Two bosons on a ring with a barrier

Two bosons (ħ = m = 1) move in the continuum on a ring of circumference 16, with −8 ≤ x ≤ 8, in the potential v(x) = 0.2χ[−0.5, 0.5], where χ is 1 on its interval and 0 elsewhere. They have the Gaussian repulsion w(r) = 2 exp(−4r²) along the chord r = (16/π)|sin(πΔx/16)|. E is the lowest level without flux. What does a flux Φ of half a quantum do?

Bounds, including those on one-particle levels, are rounded outwards (lower ones down, upper ones up). Gaps come from the printed numbers.

The lowest one-particle levels are:
Φ | orbital | free wavenumber | energy to first order in v | certified at least
0 | 1 | 0 | 0 + 0.0125 | 0.0082
0 | 2, 3 | ±(1/8)π | 0.0771 + 0.0125 ± 0.0122 | 0.0774, 0.1002
0 | 4, 5 | ±(1/4)π | 0.3084 + 0.0125 ± 0.0113 | 0.3096, 0.3327
0 | 6, 7 | ±(3/8)π | 0.6940 + 0.0125 ± 0.0098 | 0.6965, 0.7172
½ | 1, 2 | ±(1/16)π | 0.0193 + 0.0125 ± 0.0124 | 0.0193, 0.0386
Dropping w gives E ≥ 2 × 0.0082 = 0.0164.

A preliminary trial state gives E ≤ 0.06. Bazley's inequality w ≥ P[P(w + c)⁻¹P]⁻¹P − c holds for any projection P and shift c > 0. If P keeps the orbital products with energy under the cutoff 0.06 + c, all others stay at or above 0.06, and a finite matrix gives the bound. For the orbitals (1,1) alone, ⟨w⟩ ≈ 0.122 would become 1/42.74 − 0.02 ≈ 0.003 at c = 0.02. The cutoff 0.08 keeps one state and gives 0.019. The best trial state's main configurations in the first eight orbitals have these uncertified weights.
orbitals | energy | in that matrix's lowest state | in the best trial state
(1,1) | 2 × 0.0082 = 0.0164 | 1.0000 | 0.8466
(2,2) | 2 × 0.0774 = 0.1548 | left out | 0.0855
(3,3) | 2 × 0.1002 = 0.2004 | left out | 0.0369
(1,3) | 0.0082 + 0.1002 = 0.1084 | left out | 0.0243
(4,4) | 2 × 0.3096 = 0.6192 | left out | 0.0026
(5,5) | 2 × 0.3327 = 0.6654 | left out | 0.0021
(6,6) | 2 × 0.6965 = 1.3930 | left out | 0.0004
all others | – | under 0.0005 | 0.0016

Rayleigh–Ritz gives upper bounds, and gaps are relative to w's effect, 0.0354.
c | cutoff | states | lower | upper | gap | time
0.02 | 0.08 | 1 | 0.01 | 0.14 | 367% | 40 ms
0.05 | 0.11 | 3 | 0.02 | 0.13 | 311% | 50 ms
0.3 | 0.36 | 8 | 0.039 | 0.059 | 56% | 50 ms
1 | 1.06 | 25 | 0.0484 | 0.0543 | 17% | 50 ms
3 | 3.06 | 65 | 0.0512 | 0.0525 | 3.7% | 50 ms
10 | 10.06 | 218 | 0.051774 | 0.051850 | 0.21% | 0.12 s
30 | 30.06 | 626 | 0.0517992 | 0.0518011 | 0.0054% | 0.86 s
So 0.0517992 ≤ E ≤ 0.0518011. The trial state has ⟨w⟩ ≈ 0.00878 and largest natural occupations 1.733, 0.172, 0.083, 0.005.

The same method encloses the other state.
state | bound without w | main orbitals and weight | lower | upper | minus E
lowest level at Φ = ½ | 0.0386 | (1,1), 61% | 0.0799405 | 0.0799420 | [0.0281394, 0.0281428]
The flux raises the ground state by between 0.0281394 and 0.0281428.

Other repulsions give:
w | ground state at Φ = 0 | at Φ = ½ | shift
0.2 exp(−4r²) | [0.02665, 0.02666] | [0.05217, 0.05218] | [0.02551, 0.02553]
0.5 exp(−4r²) | [0.03615, 0.03616] | [0.06380, 0.06381] | [0.02764, 0.02766]
exp(−4r²) | [0.04460, 0.04461] | [0.07291, 0.07292] | [0.02830, 0.02832]
3 exp(−4r²) | [0.05495, 0.05496] | [0.08289, 0.08290] | [0.02793, 0.02795]